Contact forces on a line: energy bounds for AAAABB with masses 1 : 3

Particles on a continuous line, at zero total momentum, have H = Σpᵢ²/2mᵢ − Σgᵢⱼ δ(xᵢ − xⱼ), with ħ = 1, masses m_A = 1 and m_B = 3, and couplings g_AA = 1, g_AB = 4 and g_BB = 1. Like particles are bosons. Bound the bottom E of the spectrum of AAAABB, and test its stability.

Bounds given as decimals are rounded outwards (lower ones down, upper ones up), and decimal values of ε down. Percentages come from the printed numbers.

Pairs. If the kinetic energy is shared out as Σaᵢⱼpᵢⱼ², with pᵢⱼ conjugate to xᵢ − xⱼ, each attractive pair contributes at least −g²/4a. With μ the reduced mass, the naive a = 1/(10μ) drops the pairs' overall motion, and Hall and Post's a = (mᵢ + mⱼ)/(2μΣm) does not. Their optimized version also mixes spectators' momenta into each pᵢⱼ (particles are numbered alphabetically). Percentages are gaps to the best upper bound, relative to its size.
The attractive pairs AA, AB and BB get a = (1/5, 2/15, 1/15) and E ≥ 6 × (−5/4) + 8 × (−30) − 15/4 = −1005/4 (175%), or a = (1/5, 4/15, 1/5) and E ≥ 6 × (−5/4) + 8 × (−15) − 5/4 = −515/4 (41%). With p₁₂ = (p₁ − p₂)/2, p₁₅ = (p₁ − p₅)/2 − (15/58)(p₂ + p₃ + p₄) − (11/58)p₆ and p₅₆ = (p₅ − p₆)/2, the shares can be a = (0.1061, 0.3422, 0.06966), rounded down, and E ≥ −111.24 (22%).

Orderings. Cut space into the orderings of the particles, and split each contact's g into shares y and y′ for the two orderings that meet there. In one ordering, give the particles numbers u that step up by y from left to right. Completing the squares |∂ᵢΨ + 2mᵢuᵢΨ|², with Σmu shifted to 0, absorbs those shares and leaves the energy ε = −2[Σmu² − (Σmu)²/Σm], so E ≥ min ε. One choice is y = g/2. Another is Barta's, 2mᵢuᵢ = −∂ᵢ ln ψ for ψ = exp(−Σκᵢⱼ|xᵢ − xⱼ|) with κ = μg, and then ε is ψ's local energy. Mirror images are counted together.
Here κ = 1/2 (AA), 3 (AB) and 3/2 (BB).
ordering | ε for y = g/2 | 2mu from ψ | its ε
AAAABB | −929/20 | −15/2, −13/2, −11/2, −9/2, 21/2, 27/2 | −493/4
AAABAB | −2681/20 | −15/2, −13/2, −11/2, 9/2, 3/2, 27/2 | −397/4
AAABBA | −1001/20 | −15/2, −13/2, −11/2, 9/2, 15/2, 15/2 | −421/4
AABAAB | −2521/20 | −15/2, −13/2, −3/2, 1/2, 3/2, 27/2 | −325/4
AABABA | −2969/20 | −15/2, −13/2, −3/2, 1/2, 15/2, 15/2 | −349/4
AABBAA | −205/4 | −15/2, −13/2, −3/2, 3/2, 13/2, 15/2 | −397/4
ABAAAB | −2249/20 | −15/2, −15/2, −1/2, 1/2, 3/2, 27/2 | −277/4
ABAABA | −533/4 | −15/2, −15/2, −1/2, 1/2, 15/2, 15/2 | −301/4
BAAAAB | −373/4 | −27/2, −3/2, −1/2, 1/2, 3/2, 27/2 | −253/4
Halving is limited by AABABA, where u = (0, 1/2, 5/2, 9/2, 13/2, 17/2) and E ≥ −2[953/4 − (81/2)²/10] = −2969/20 (63%). Barta's choice is limited by AAAABB, and gives E ≥ −493/4 (35%).

Best shares. Maximizing min ε, with y + y′ ≥ g at each contact, is a convex problem, whose solution is rounded here. The last column compares its multipliers with the orderings' probabilities in the best one-term trial state, each rounded so that they add up to 1.
ordering | y | ε | probability
AAAABB | 0.5, 0.5, 0.5, 3.294, 0.5 | −91.76 | 0.082 / 0.068
AAABAB | 0.5, 0.5, 2.798, 0.706, 1.384 | −91.77 | 0.104 / 0.098
AAABBA | 0.5, 0.5, 3.092, 0.5, 2.616 | −91.75 | 0.199 / 0.186
AABAAB | 0.5, 2.386, 1.202, 0.5, 1.631 | −91.74 | 0.103 / 0.110
AABABA | 0.5, 2.599, 0.908, 1.136, 2.369 | −91.76 | 0.208 / 0.207
AABBAA | 0.5, 2.864, 0.5, 2.864, 0.5 | −91.79 | 0.127 / 0.119
ABAAAB | 2.023, 1.614, 0.5, 0.5, 1.817 | −91.77 | 0.078 / 0.096
ABAABA | 2.183, 1.401, 0.5, 1.401, 2.183 | −91.76 | 0.081 / 0.091
BAAAAB | 1.977, 0.5, 0.5, 0.5, 1.977 | −91.74 | 0.018 / 0.025
So E ≥ −91.79, and with six decimals in y, E ≥ −91.76 (0.48%, 0.09 s).

Upper bounds. The state exp(−Σ c × gap between neighbours) is continuous if each rate c depends only on the two groups that the gap separates, and an ordering then has weight Π1/c, as does its mirror image.
Barta's ψ has c = 15/2 (A|AAABB), 27/2 (B|AAAAB), 14 (AA|AABB), 15 (AB|AAAB), 24 (BB|AAAA), 39/2 (AAA|ABB) and 31/2 (AAB|AAB), and the weighted mean of its ε gives E ≤ −90.26. Rates (7.4, 14, 14, 16, 23, 19, 17) give −90.87, and a sum of six such terms gives −91.32 (10 s).

Result. The same method bounds the fragments, whose energies are the break-up thresholds. For the whole cluster, −91.76 ≤ E ≤ −91.32. The thresholds obey E(AAABB) ≥ −62.45, E(AABB) + E(AA) ≥ −37.75, E(AAAAB) ≥ −36.41 and E(AAAB) + E(AB) ≥ −29.96, and the rest are no lower than the last, so AAAABB is stable by at least 28.